Testing a trial state with one node for a sech-type well on the line

(a) A particle on the line has H = −d²/dx² + V with V = −2 sech²x − 12 sech⁴x (ħ²/2m = 1). E₀ < E₁ < … are its levels among even states. Put y = sech²x ∈ (0, 1], so that y′ = −2y tanh x, tanh²x = 1 − y and V = −2y − 12y². The state ψ = (y − 15/16)φ with φ = sech⁴x has as many nodes as the eigenfunction of E₁, and mean energy C. Prove or refute the claim E₁ ≤ C.
(b) As in (a), with V = −4 sech²x − 12 sech⁴x (which becomes −4y − 12y²).

Bounds are rounded outwards (lower ones down, upper ones up), and C is rounded towards E₁. Gaps and percentages come from the rounded numbers as printed.

(a) The variational principle covers the trial state only if it is orthogonal to the exact lowest state. Here ψ′/φ = (15/4 − 6y) tanh x. Averaging over the normalized φ², ⟨yⁿ⁺¹⟩/⟨yⁿ⟩ = 2(n + 4)/(2n + 9), so ⟨y⟩ = 8/9, ⟨y²⟩ = 80/99, ⟨y³⟩ = 320/429 and ⟨y⁴⟩ = 896/1287. Then
  norm = ⟨225/256 − 15y/8 + y²⟩ = 225/256 − 5/3 + 80/99 = 515/25344
  kinetic = ⟨225/16 − 945y/16 + 81y² − 36y³⟩ = 225/16 − 105/2 + 720/11 − 3840/143 = 375/2288
  potential = ⟨−225y/128 − 435y²/64 + 41y³/2 − 12y⁴⟩ = −25/16 − 725/132 + 6560/429 − 3584/429 = −809/6864
so C = (375/2288 − 809/6864)/(515/25344) = 15168/6695 > 2.26.

Let ξ = P exp(−∫W dx) have one node in x > 0. States that vanish at ξ's node form a subspace of codimension one, on which Barta's argument works on each side, so E₁ ≥ inf U with U = Hξ/ξ = V + W′ − W² + (2WP′ − P″)/P. W is chosen to cancel the pole, and primes mean d/dx. Take P = y − 5/6 and W = (9y/5) tanh x. Then
  2WP′ − P″ = −4y − 6y²/5 + 36y³/5 = (24y/5 + 36y²/5)(y − 5/6)
  V + W′ − W² = −28y/5 − 246y²/25 + 81y³/25
  U = −4y/5 − 66y²/25 + 81y³/25
  U + 3/4 = 3/4 − 4y/5 − 66y²/25 + 81y³/25 = (y − 2/3)²(42/25 + 81y/25) + 1/300 ≥ 0
so E₁ ≥ −3/4 = −0.75.

A second Ritz value is always an upper bound. Take φ = (sech x)^(1/2) and the orthogonal χ = (y − 1/2)φ. Matrix elements are taken as (g, Hh) = ∫(g′h′ + Vgh). Averaging over the normalized φ², ⟨yⁿ⁺¹⟩/⟨yⁿ⟩ = (2n + 1)/(2(n + 1)), so ⟨y⟩ = 1/2, ⟨y²⟩ = 3/8, ⟨y³⟩ = 5/16 and ⟨y⁴⟩ = 35/128. Then
  (φ, Hφ) = ⟨1/4 − 9y/4 − 12y²⟩ = 1/4 − 9/8 − 9/2 = −43/8
  (φ, Hχ) = ⟨−1/8 + 19y/8 + 11y²/4 − 12y³⟩ = −1/8 + 19/16 + 33/32 − 15/4 = −53/32
  (χ, Hχ) = ⟨1/16 − 29y/16 + 13y²/2 + 15y³/4 − 12y⁴⟩ = 1/16 − 29/32 + 39/16 + 75/64 − 105/32 = −33/64
  ‖χ‖² = ⟨1/4 − y + y²⟩ = 1/4 − 1/2 + 3/8 = 1/8
The Ritz values solve (E + 43/8)(E + 33/8) = 2809/128, so E₀ ≤ −19/4 − √((5/8)² + 2809/128) = −19/4 − √5718/16 < −9.47 and E₁ ≤ −19/4 + √((5/8)² + 2809/128) = √5718/16 − 19/4 < −0.02. That is less than C, so the claim is true here.

So −0.75 ≤ E₁ ≤ −0.02, a gap of 7.6% of the spacing E₁ − E₀ (9.62). Numerically (uncertified) E₁ ≈ −0.077. On the same scale the lower bound misses it by 7.0%, and the upper by 0.59%.

(b) Here ψ′/φ = (15/4 − 6y) tanh x. Averaging over the normalized φ², ⟨yⁿ⁺¹⟩/⟨yⁿ⟩ = 2(n + 4)/(2n + 9), so ⟨y⟩ = 8/9, ⟨y²⟩ = 80/99, ⟨y³⟩ = 320/429 and ⟨y⁴⟩ = 896/1287. Then
  norm = ⟨225/256 − 15y/8 + y²⟩ = 225/256 − 5/3 + 80/99 = 515/25344
  kinetic = ⟨225/16 − 945y/16 + 81y² − 36y³⟩ = 225/16 − 105/2 + 720/11 − 3840/143 = 375/2288
  potential = ⟨−225y/64 − 195y²/64 + 37y³/2 − 12y⁴⟩ = −25/8 − 325/132 + 5920/429 − 3584/429 = −487/3432
so C = (375/2288 − 487/3432)/(515/25344) = 7248/6695 > 1.082.

Take P = y − 7/8 and W = (20y/7) tanh x. Then
  2WP′ − P″ = −4y − 38y²/7 + 80y³/7 = (32y/7 + 80y²/7)(y − 7/8)
  V + W′ − W² = −68y/7 − 568y²/49 + 400y³/49
  U = −36y/7 − 8y²/49 + 400y³/49
  U + 81/50 = 81/50 − 36y/7 − 8y²/49 + 400y³/49 = (400/49)y(y − 1/2)² + 8(y − 9/20)² + 4y/245 ≥ 0
so E₁ ≥ −81/50 = −1.62.

Take φ = sech x and the orthogonal χ = (y − 2/3)φ. Averaging over the normalized φ², ⟨yⁿ⁺¹⟩/⟨yⁿ⟩ = 2(n + 1)/(2n + 3), so ⟨y⟩ = 2/3, ⟨y²⟩ = 8/15, ⟨y³⟩ = 16/35 and ⟨y⁴⟩ = 128/315. Then
  (φ, Hφ) = ⟨1 − 5y − 12y²⟩ = 1 − 10/3 − 32/5 = −131/15
  (φ, Hχ) = ⟨−2/3 + 19y/3 + y² − 12y³⟩ = −2/3 + 38/9 + 8/15 − 192/35 = −88/63
  (χ, Hχ) = ⟨4/9 − 56y/9 + 13y² + 3y³ − 12y⁴⟩ = 4/9 − 112/27 + 104/15 + 48/35 − 512/105 = −52/189
  ‖χ‖² = ⟨4/9 − 4y/3 + y²⟩ = 4/9 − 8/9 + 8/15 = 4/45
The Ritz values solve (E + 131/15)(E + 65/21) = 9680/441, so E₀ ≤ −207/35 − √((296/105)² + 9680/441) < −11.382 and E₁ ≤ −207/35 + √((296/105)² + 9680/441) < −0.446. That is less than C, so the claim is true here.

So −1.620 ≤ E₁ ≤ −0.446, a gap of 11% of the spacing E₁ − E₀ (11.0). Numerically (uncertified) E₁ ≈ −0.5002. On the same scale the lower bound misses it by 10%, and the upper by 0.49%.